Casimir inequalities for a spin-(1, 3/2, 1) Heisenberg strip with three sites, one square and one pendant spin per cell

Each cell n ∈ ℤ has spins aₙ, bₙ and cₙ of lengths 1, 3/2 and 1 (ħ = 1), and

H = Σₙ [3 (aₙ·bₙ + aₙ·aₙ₊₁) + 4 (bₙ·cₙ + bₙ·bₙ₊₁)].

Bound the ground-state energy per cell, e, in exact rationals by adding angular momenta.

Bounds and percentage ranges are rounded outwards (lower ends down, upper ends up). The gap and percentages come from the printed bounds.

Averaged over n, let x = ⟨aₙ·bₙ⟩, y = ⟨aₙ·aₙ₊₁⟩, z = ⟨bₙ·cₙ⟩ and u = ⟨bₙ·bₙ₊₁⟩, so that e = 3x + 3y + 4z + 4u. A block here is two groups of spins, with one coupling inside each and one between them. The pairs in a group of total length A add up to [A(A + 1) − Σs(s + 1)]/2, and groups of lengths A ≥ B have a scalar product in [−B(A + 1), AB]. A block's lowest level is a linear inequality on the means, and a linear program combines these.

Single bonds give x ≥ −5/2, y ≥ −2, z ≥ −5/2 and u ≥ −15/4, so e ≥ −15/2 − 6 − 10 − 15 = −77/2 = −38.5.

Blocks of three spins:
- a₁·(b₁ + a₂) ≥ −1×(5/2 + 1), so x + y ≥ −7/2 (the last optimum had −9/2).
- b₁·(c₁ + b₂) ≥ −3/2×(5/2 + 1), so z + u ≥ −21/4 (was −25/4).
Then e = 3(x + y) + 4(z + u) ≥ −21/2 − 21 = −63/2 = −31.5. An optimal point is x = −2, y = −3/2, z = −5/2, u = −11/4.

Blocks of four spins:
- a₂·(a₁ + b₂ + a₃) ≥ −1×(7/2 + 1), so x + 2y ≥ −9/2 (was −5).
- b₁·(a₁ + c₁ + b₂) ≥ −3/2×(7/2 + 1), so x + z + u ≥ −27/4 (was −29/4).
- b₂·(b₁ + c₂ + b₃) ≥ −3/2×(4 + 1), so z + 2u ≥ −15/2 (was −8).
Then e = (3/2)(x + 2y) + (3/2)(x + z + u) + (5/4)z + (5/4)(z + 2u) ≥ −27/4 − 81/8 − 25/8 − 75/8 = −235/8 = −29.375. An optimal point is x = −7/4, y = −11/8, z = −5/2, u = −5/2.

Blocks of five spins:
- b₂·(b₁ + a₂ + c₂ + b₃) ≥ −3/2×(5 + 1), so x + z + 2u ≥ −9 (was −37/4).
Then e = (3/2)(x + 2y) + (3/2)(x + z + 2u) + 2z + (1/2)(z + 2u) ≥ −27/4 − 27/2 − 5 − 15/4 = −29. An optimal point is x = −3/2, y = −3/2, z = −5/2, u = −5/2. Such blocks of six gain nothing in x, y, z and u alone.

All two-group blocks of up to six among seven consecutive spins (ordered a₁, b₁, c₁, a₂, …), with 15 unknowns, stay at −29.

From above, take products of blocks in which two groups at full length are coupled to their least total spin. The projection theorem gives the moments, and a bond between blocks has their product. Periods of 1, 2 and 3 cells were searched.
- Single spins, repeated every two cells: point a₁, c₁, b₂ up and b₁, a₂, c₂ down. Then x = −3/2, y = −1, z = −3/2 and u = −9/4, so e ≤ −45/2 = −22.5.
- Pairs: nothing lower was found.
- Up to five spins: nothing lower was found.

Numerically, locally translation-invariant density matrices on 7 spins certify e ≥ −27.967 (2 s for the best cluster tried), and a matrix-product state of bond dimension 32 certifies e ≤ −26.401 (1 s). The gap between the rational bounds −29 and −45/2 is 6.50, about 25% of |e| ≈ 26.401. By the numerical bounds, the rational lower bound's own error is 15 to 40% of that gap.

The matrix-product state has x = −1.687, y = −1.231, z = −1.989 and u = −2.423 (uncertified). Its excess over −29, which includes its own error, is the sum of each inequality's slack times its multiplier:

inequality | slack | multiplier | product
x + 2y ≥ −9/2 | 0.351 | 3/2 | 0.527
x + z + 2u ≥ −9 | 0.478 | 3/2 | 0.717
z ≥ −5/2 | 0.511 | 2 | 1.022
z + 2u ≥ −15/2 | 0.665 | 1/2 | 0.333

These products, from the rounded means, add up to 2.599.

With coupling J on the z and u bonds, e = 3x + 3y + Jz + Ju. The inequalities above give:

J | optimal x, y, z, u | e ≥
0 to 3/2 | −5/2, −1, −2, −9/4 | −21/2 − (17/4)J
3/2 to 3 | −2, −5/4, −5/2, −9/4 | −39/4 − (19/4)J
3 to 12 | −3/2, −3/2, −5/2, −5/2 | −9 − 5J